Delsarte–Yudin bounds for 24 particles on a circle with the double-Gaussian potential exp(−2.5r²) − 0.5 exp(−7.5r²)

N = 24 classical particles lie on the unit circle in ℝ², and r is the chord between two. The energy E sums exp(−2.5r²) − 0.5 exp(−7.5r²) over all 276 pairs, and E₀ is its minimum. Particles may coincide.

Bounds, including those on the energy's second difference in N, are rounded outwards (lower ones down, upper ones up). Gaps and the slack on the trial come from the printed bounds, and shares of the slack are rounded so that they add up.

Write exp(−2.5r²) − 0.5 exp(−7.5r²) as f(t), with t = x·y = 1 − r²/2. For a pair at the angle θ put P_k(t) = cos kθ. By the addition theorem, each structure factor S_k = 1 + (1/12) Σ_pairs P_k(t) is a sum of squares. For h = Σ c_k P_k,
E = 288 c₀ − 12 h(1) + Σ_pairs (f − h) + 12 Σ_(k≥1) c_k S_k,
so E₀ ≥ 288 c₀ − 12 h(1) if h ≤ f and c₁, c₂, … ≥ 0. Numerically f = 0.132 + 0.228 P₁ + 0.145 P₂ + 0.0630 P₃ + 0.00882 P₄ − 0.0151 P₅ − 0.0199 P₆ − 0.0163 P₇ + … The negative P₅ term rules out h = f.

Linear programs find h, and interval arithmetic proves h ≤ f. The dual optimum (uncertified) gives a particle w partners at each contact point t, and its first negative S_k shows the least degree worth trying next.
degree | t (w) with w ≥ 0.01 | f(t) | lower bound | next S_k ≤ −0.002 (k ≤ 30) | seconds
1 | −0.043 (23) | 0.005 | 1.4 | S₂ = −22 | 0.03
2 | −1 (7.9), 0.455 (15.1) | 5×10⁻⁵, 0.065 | 11.8 | S₃ = −22 | 0.02
3 | −0.734 (11.3), 0.567 (10), 1 (1.7) | 0.0002, 0.114, 0.5 | 23.71 | S₄ = −16 | 0.03
4 | −1 (3.8), −0.534 (7.8), 0.468 (8.2), 1 (3.2) | 5×10⁻⁵, 0.0005, 0.07, 0.5 | 25.8768 | S₇ = −3.1 | 0.03
7 | −0.99 (4.1), −0.514 (7.7), 0.478 (8.1), 1 (3.1) | 5×10⁻⁵, 0.001, 0.073, 0.5 | 25.8930 | S₈ = −2.5 | 0.03
9 | −1 (4), −0.5 (8), 0.5 (8), 1 (3) | 5×10⁻⁵, 0.001, 0.082, 0.5 | 25.908887 | – | 0.04

The best of 300 descents puts the particles on 6 sites, to within r = 0.02: 6 sites holding 4. Pairs of sites lie at t = −1 (×3), −1/2 (×6), 1/2 (×6). Its S_k start 0, 0, 0, 0, 0, 24, 0. Its verified energy gives 25.908887 ≤ E₀ ≤ 25.908888. Random positions average 36.32, so the correlation energy (the amount that the upper bound saves) is 10.41. Relative to the correlation energy, the gap is 235% at degree 1, 136% at 2, 21% at 3, 0.31% at 4, 0.15% at 7 and under 0.0001% at 9.

A short certificate is exactly
h = 0.110788 + 0.19194 P₁ + 0.12346 P₂ + 0.0558 P₃ + 0.01427 P₄ + 0.0018 P₇ + 0.00149 P₈ + 0.00044 P₉,
with h ≤ f proved on 21 subintervals. It has h(1) = 0.499988 against f(1) = 0.5, so E₀ ≥ 25.90708. Its slack on the trial is 0.00181. From unrounded values, the S_k supply under 0.1% of that. The table shares out the rest, assigning the trial's pairs to the nearest local minimum of f − h.
t | P₁, P₂, P₃, P₄, P₇, P₈, P₉ | f | h | pairs | share of slack
−0.996 | −0.996, 0.984, −0.964, 0.937, −0.81, 0.755, −0.693 | 0.000046 | 0.000029 | 48 | 46.4%
−0.489 | −0.489, −0.522, 0.999, −0.456, −0.421, −0.585, 0.994 | 0.000584 | 0.000579 | 96 | 27.1%
0.5 | 0.5, −0.5, −1, −0.5, 0.5, −0.5, −1 | 0.081808 | 0.081808 | 96 | 2.5%
1 | 1, 1, 1, 1, 1, 1, 1 | 0.500000 | 0.499988 | 36 | 24.0%

The same h gives E₀ ≥ 0.055394N² − 0.249994N for every N.
N | lower | trial's sites × occupancy | upper
22 | 21.310 | 4×4 + 2×3 | 21.505
23 | 23.553 | 5×4 + 1×3 | 23.676
24 | 25.90708 | 6×4 | 25.908888
25 | 28.371 | 1×5 + 5×4 | 28.513
26 | 30.946 | 2×5 + 4×4 | 31.159
With the best bounds for 24, this puts E₀(25) − 2E₀(24) + E₀(23) between 0.10 and 0.38.

Must particles come close? If all pairs have r ≥ r₀, h ≤ f is only needed there, and degree 30 gives E ≥ 25.9455 for r₀ = 0.02. That exceeds the upper bound, so every ground state has a pair with r < 0.02.